Spectral gap of a quantum graph with 13 vertices and 21 wires

The wires are AB, CF, DF, EK, FG, FH, KL of length 1; BF, BL, CD, EH, GJ, HI, IJ, IK, JM of length 2; AC, AD, BE, BG, HL of length 4. The Hamiltonian is −d²/dx², with ψ continuous and outgoing slopes that add up to zero at each vertex, so λ₁ = 0. Bound the gap λ₂. Then enclose the next levels.

Bounds are rounded outwards (lower ones down, upper ones up). Percentages and ratios come from the printed bounds.

Cutting JM disconnects the graph, so rearrangement compares it only with an interval of the same length 45 (Nicaise): λ₂ ≥ π²/2025 ≥ 0.00487.

From above, take ψ linear on each wire, with A = −6, B = −3, C = −5, D = −5, E = 2, F = −2, G = 1, H = 2, I = 6, J = 9, K = 3, L = 2, M = 12.

wire | ℓ | ∫ψ′² | ∫ψ | ∫ψ²
AB | 1 | 9 | −9/2 | 21
AC | 4 | 1/4 | −22 | 364/3
AD | 4 | 1/4 | −22 | 364/3
BE | 4 | 25/4 | −2 | 28/3
BF | 2 | 1/2 | −5 | 38/3
BG | 4 | 4 | −4 | 28/3
BL | 2 | 25/2 | −1 | 14/3
CD | 2 | 0 | −10 | 50
CF | 1 | 9 | −7/2 | 13
DF | 1 | 9 | −7/2 | 13
EH | 2 | 0 | 4 | 8
EK | 1 | 1 | 5/2 | 19/3
FG | 1 | 9 | −1/2 | 1
FH | 1 | 16 | 0 | 4/3
GJ | 2 | 32 | 10 | 182/3
HI | 2 | 8 | 8 | 104/3
HL | 4 | 0 | 8 | 16
IJ | 2 | 9/2 | 15 | 114
IK | 2 | 9/2 | 9 | 42
JM | 2 | 9/2 | 21 | 222
KL | 1 | 1 | 5/2 | 19/3
all | 45 | 525/4 | 2 | 888

With its mean removed, λ₂ ≤ (525/4)/(888 − 2²/45) = 3375/22832 ≤ 0.1479.

On all such functions, ∫ψ′² − 0.144∫ψ² has the diagonal (1.068, 1.876, 1.414, 1.414, 1.414, 4.212, 1.414, 1.818, 1.212, 1.212, 2.308, 1.414, 0.404) and the off-diagonals −1.024 for ℓ = 1, −0.548 for ℓ = 2 and −0.346 for ℓ = 4. Of its pivots 1.07, 0.894, 1.18, 0.659, 1.20, −4.59, 2.23, 1.88, 1.05, 0.824, 1.11, 0.524, 0.015, one is negative, so these functions' gap exceeds 0.144. The rest of a general ψ vanishes at the vertices, adds its energy without a cross term, and costs at least π²/16. By Cauchy–Schwarz, 1/λ₂ ≤ 1/0.144 + 16/π², so λ₂ ≥ 0.1167. Dividing the wires into equal elements, the same two arguments give:

length | nodes | lower | upper | width/upper | time
1 | 37 | 0.1332 | 0.1351 | 1.4% | 2 ms
1/2 | 82 | 0.13347 | 0.13393 | 0.34% | 5 ms
1/4 | 172 | 0.13353 | 0.13365 | 0.090% | 20 ms
1/8 | 352 | 0.133550 | 0.133580 | 0.022% | 90 ms

On a wire of length ℓ, a solution of energy k² is fixed by its end values, which allows an exact count. The number of levels below k² is Σ⌊kℓ/π⌋ plus the number of negative Gaussian pivots of the vertex matrix with diagonal Σ cot kℓ and off-diagonals −1/sin kℓ.

Here every kℓ is below π, so only the pivots count.

k | pivots, A to M | count
0.36545 | 2.83, 2.30, 3.05, 1.34, 2.90, −27.6, 5.43, 4.89, 2.89, 2.23, 2.98, 1.12, 5.3×10⁻⁵ | 1
0.36546 | 2.83, 2.30, 3.05, 1.34, 2.90, −27.6, 5.43, 4.89, 2.89, 2.23, 2.98, 1.12, −0.00012 | 2

The count alone gives 0.1335537 ≤ λ₂ ≤ 0.1335611, and its lower bound is 27 times the first one.

The same count encloses the next levels, here beside Friedlander's lower bound (nπ/90)² and the levels ((n − 1)π/45)² of an interval, which are no bound in general.

n | Friedlander | interval | lower | upper
3 | 0.0109 | 0.0195 | 0.1740 | 0.1741
4 | 0.0194 | 0.0439 | 0.3115 | 0.3116
5 | 0.0304 | 0.0780 | 0.3853 | 0.3854
6 | 0.0438 | 0.122 | 0.4487 | 0.4488
7 | 0.0597 | 0.175 | 0.4732 | 0.4733
8 | 0.0779 | 0.239 | 0.5569 | 0.5570
9 | 0.0986 | 0.312 | 0.7116 | 0.7117
10 | 0.121 | 0.395 | 0.8150 | 0.8151
11 | 0.147 | 0.487 | 0.9603 | 0.9604
12 | 0.175 | 0.590 | 1.062 | 1.064